Completing the square for a quartic-plus-octic potential on the line

(a) A particle on the line has H = −d²/dx² + V with V = 9x⁸ + 2x⁴ (ħ²/2m = 1). E₀ is its lowest energy. Bound E₀ from below by factorizing H, and from above by a trial state.
(b) As in (a), with V = 9x⁸ + 4x⁴.
(c) As in (a), with V = 9x⁸ + 9x⁴.

Bounds are rounded outwards (lower ones down, upper ones up). Gaps, and the percentages by which bounds miss, come from the rounded numbers as printed.

(a) The ground state has no node, so work among even states. By symmetry all formulas are written for x > 0.

For real W(x), integrating ‖ψ′ + Wψ‖² by parts gives H = A†A + U, with A = d/dx + W and U = V + W′ − W² (W(0) = 0 leaves no boundary term). As A†A ≥ 0, E₀ ≥ inf U, and a number lies under U if the difference can be written with no negative term.

With W = ax, U = 9x⁸ + 2x⁴ − a²x² + a, and inf U is largest near a = 1.57. For W = 2x,
  W′ = 2 and W² = 4x²
  U = 9x⁸ + 2x⁴ − 4x² + 2
  U − 19/20 = 9x⁸ + 2x⁴ − 4x² + 21/20 = 9(x⁴ − 1/6)² + 5(x² − 2/5)² ≥ 0
so E₀ ≥ 19/20 = 0.95.

Upper bound. The mean energy of any trial state is at least E₀. The state ψ = e^(−ax²/2) has ⟨xⁿ⁺²⟩/⟨xⁿ⟩ = (n + 1)/(2a), and kinetic energy a/2. So ⟨H⟩ = a/2 + 945/(16a⁴) + 3/(2a²), which has a minimum near a = 3.53, and a = 4 gives E₀ ≤ 2 + 945/4096 + 3/32 = 9521/4096 < 2.33.

A more flexible state does better. Take ψ = (1 + 7x²/4)φ with φ = e^(−21x²/8), so that ψ′/φ = −147x³/16 − 7x/4. Averaging over the normalized φ², ⟨xⁿ⁺²⟩/⟨xⁿ⟩ = 2(n + 1)/21, so ⟨x²⟩ = 2/21, ⟨x⁴⟩ = 4/147, ⟨x⁶⟩ = 40/3087, ⟨x⁸⟩ = 80/9261, ⟨x¹⁰⟩ = 160/21609 and ⟨x¹²⟩ = 3520/453789. Then
  norm = ⟨49x⁴/16 + 7x²/2 + 1⟩ = 1/12 + 1/3 + 1 = 17/12
  kinetic = ⟨21609x⁶/256 + 1029x⁴/32 + 49x²/16⟩ = 35/32 + 7/8 + 7/24 = 217/96
  potential = ⟨441x¹²/16 + 63x¹⁰/2 + 121x⁸/8 + 7x⁶ + 2x⁴⟩ = 220/1029 + 80/343 + 1210/9261 + 40/441 + 8/147 = 6694/9261
and E₀ ≤ (217/96 + 6694/9261)/(17/12) < 2.11.

So 0.95 ≤ E₀ ≤ 2.11, a gap of 56% of the zero-point energy. Numerically (uncertified) E₀ ≈ 2.055. On the same scale the lower bound misses it by 54%, and the upper bounds 2.33 and 2.11 by 13% and 2.7%. In the numerical state, ⟨A†A⟩ makes up 24% of E₀ − 19/20 and ⟨U − 19/20⟩ the other 76%.

(b) With W = ax, U = 9x⁸ + 4x⁴ − a²x² + a, and inf U is largest near a = 1.76. For W = 2x,
  W′ = 2 and W² = 4x²
  U = 9x⁸ + 4x⁴ − 4x² + 2
  U − 11/9 = 9x⁸ + 4x⁴ − 4x² + 7/9 = (x² − 1/3)²(9x⁴ + 6x² + 7) ≥ 0
so E₀ ≥ 11/9 > 1.222.

With W = bx⁴ + ax, U = (9 − b²)x⁸ − 2abx⁵ + 4x⁴ + 4bx³ − a²x² + a, and inf U is largest near a = 2.32 and b = 2.50. For W = 49x⁴/20 + 23x/10,
  W′ = 49x³/5 + 23/10 and W² = 2401x⁸/400 + 1127x⁵/100 + 529x²/100
  U = 1199x⁸/400 − 1127x⁵/100 + 4x⁴ + 49x³/5 − 529x²/100 + 23/10
  U − 103/50 = (x − 1)²[(x − 2/5)²(1199x⁴/400 + 133x³/16 + 233x²/16 + 21x/2 + 3/2) + 161x⁵/2000 + 5379x⁴/10000] + x⁶/16 + 83x⁵/200 ≥ 0
so E₀ ≥ 103/50 = 2.06.

Upper bound. The state ψ = e^(−ax²/2) has ⟨xⁿ⁺²⟩/⟨xⁿ⟩ = (n + 1)/(2a), and kinetic energy a/2. So ⟨H⟩ = a/2 + 945/(16a⁴) + 3/a², which has a minimum near a = 3.63, and a = 4 gives E₀ ≤ 2 + 945/4096 + 3/16 = 9905/4096 < 2.419.

A more flexible state does better. Take ψ = (1 + 8x²/3)φ with φ = e^(−3x²), so that ψ′/φ = −16x³ − 2x/3. Averaging over the normalized φ², ⟨xⁿ⁺²⟩/⟨xⁿ⟩ = (n + 1)/12, so ⟨x²⟩ = 1/12, ⟨x⁴⟩ = 1/48, ⟨x⁶⟩ = 5/576, ⟨x⁸⟩ = 35/6912, ⟨x¹⁰⟩ = 35/9216 and ⟨x¹²⟩ = 385/110592. Then
  norm = ⟨64x⁴/9 + 16x²/3 + 1⟩ = 4/27 + 4/9 + 1 = 43/27
  kinetic = ⟨256x⁶ + 64x⁴/3 + 4x²/9⟩ = 20/9 + 4/9 + 1/27 = 73/27
  potential = ⟨64x¹² + 48x¹⁰ + 337x⁸/9 + 64x⁶/3 + 4x⁴⟩ = 385/1728 + 35/192 + 11795/62208 + 5/27 + 1/12 = 53699/62208
and E₀ ≤ (73/27 + 53699/62208)/(43/27) < 2.240.

So 2.060 ≤ E₀ ≤ 2.240, a gap of 8.2% of the zero-point energy. Numerically (uncertified) E₀ ≈ 2.1944. On the same scale the lower bounds 1.222 and 2.060 miss it by 44% and 6.1%, and the upper bounds 2.419 and 2.240 by 10% and 2.1%. In the numerical state, and for the last W, ⟨A†A⟩ makes up under 1% of E₀ − 103/50 and ⟨U − 103/50⟩ the rest.

(c) With W = ax, U = 9x⁸ + 9x⁴ − a²x² + a, and inf U is largest near a = 2.15. For W = 2x,
  W′ = 2 and W² = 4x²
  U = 9x⁸ + 9x⁴ − 4x² + 2
  U − 3/2 = 9x⁸ + 9x⁴ − 4x² + 1/2 = 8(x² − 1/4)² + 9x⁸ + x⁴ ≥ 0
so E₀ ≥ 3/2 = 1.5.

With W = bx³ + ax, U = 9x⁸ − b²x⁶ + (9 − 2ab)x⁴ + (3b − a²)x² + a, and inf U is largest near a = 2.40 and b = 2.14. For W = 17x³/8 + 12x/5,
  W′ = 51x²/8 + 12/5 and W² = 289x⁶/64 + 51x⁴/5 + 144x²/25
  U = 9x⁸ − 289x⁶/64 − 6x⁴/5 + 123x²/200 + 12/5
  U − 119/50 = (x² − 9/20)²(9x⁴ + 2534x²/729 + 8/81) + 25283x⁶/233280 + 77x⁴/10800 ≥ 0
so E₀ ≥ 119/50 = 2.38.

Upper bound. The state ψ = e^(−ax²/2) has ⟨xⁿ⁺²⟩/⟨xⁿ⟩ = (n + 1)/(2a), and kinetic energy a/2. So ⟨H⟩ = a/2 + 945/(16a⁴) + 27/(4a²), which has a minimum near a = 3.88, and a = 4 gives E₀ ≤ 2 + 945/4096 + 27/64 = 10865/4096 < 2.653.

A more flexible state does better. Take ψ = (1 + 2x²)φ with φ = e^(−3x²), so that ψ′/φ = −12x³ − 2x. Averaging over the normalized φ², ⟨xⁿ⁺²⟩/⟨xⁿ⟩ = (n + 1)/12, so ⟨x²⟩ = 1/12, ⟨x⁴⟩ = 1/48, ⟨x⁶⟩ = 5/576, ⟨x⁸⟩ = 35/6912, ⟨x¹⁰⟩ = 35/9216 and ⟨x¹²⟩ = 385/110592. Then
  norm = ⟨4x⁴ + 4x² + 1⟩ = 1/12 + 1/3 + 1 = 17/12
  kinetic = ⟨144x⁶ + 48x⁴ + 4x²⟩ = 5/4 + 1 + 1/3 = 31/12
  potential = ⟨36x¹² + 36x¹⁰ + 45x⁸ + 36x⁶ + 9x⁴⟩ = 385/3072 + 35/256 + 175/768 + 5/16 + 3/16 = 3041/3072
and E₀ ≤ (31/12 + 3041/3072)/(17/12) = 10977/4352 < 2.523.

So 2.380 ≤ E₀ ≤ 2.523, a gap of 5.7% of the zero-point energy. Numerically (uncertified) E₀ ≈ 2.4976. On the same scale the lower bounds 1.500 and 2.380 miss it by 40% and 4.7%, and the upper bounds 2.653 and 2.523 by 6.2% and 1.0%. In the numerical state, and for the last W, ⟨A†A⟩ makes up 12% of E₀ − 119/50 and ⟨U − 119/50⟩ the other 88%.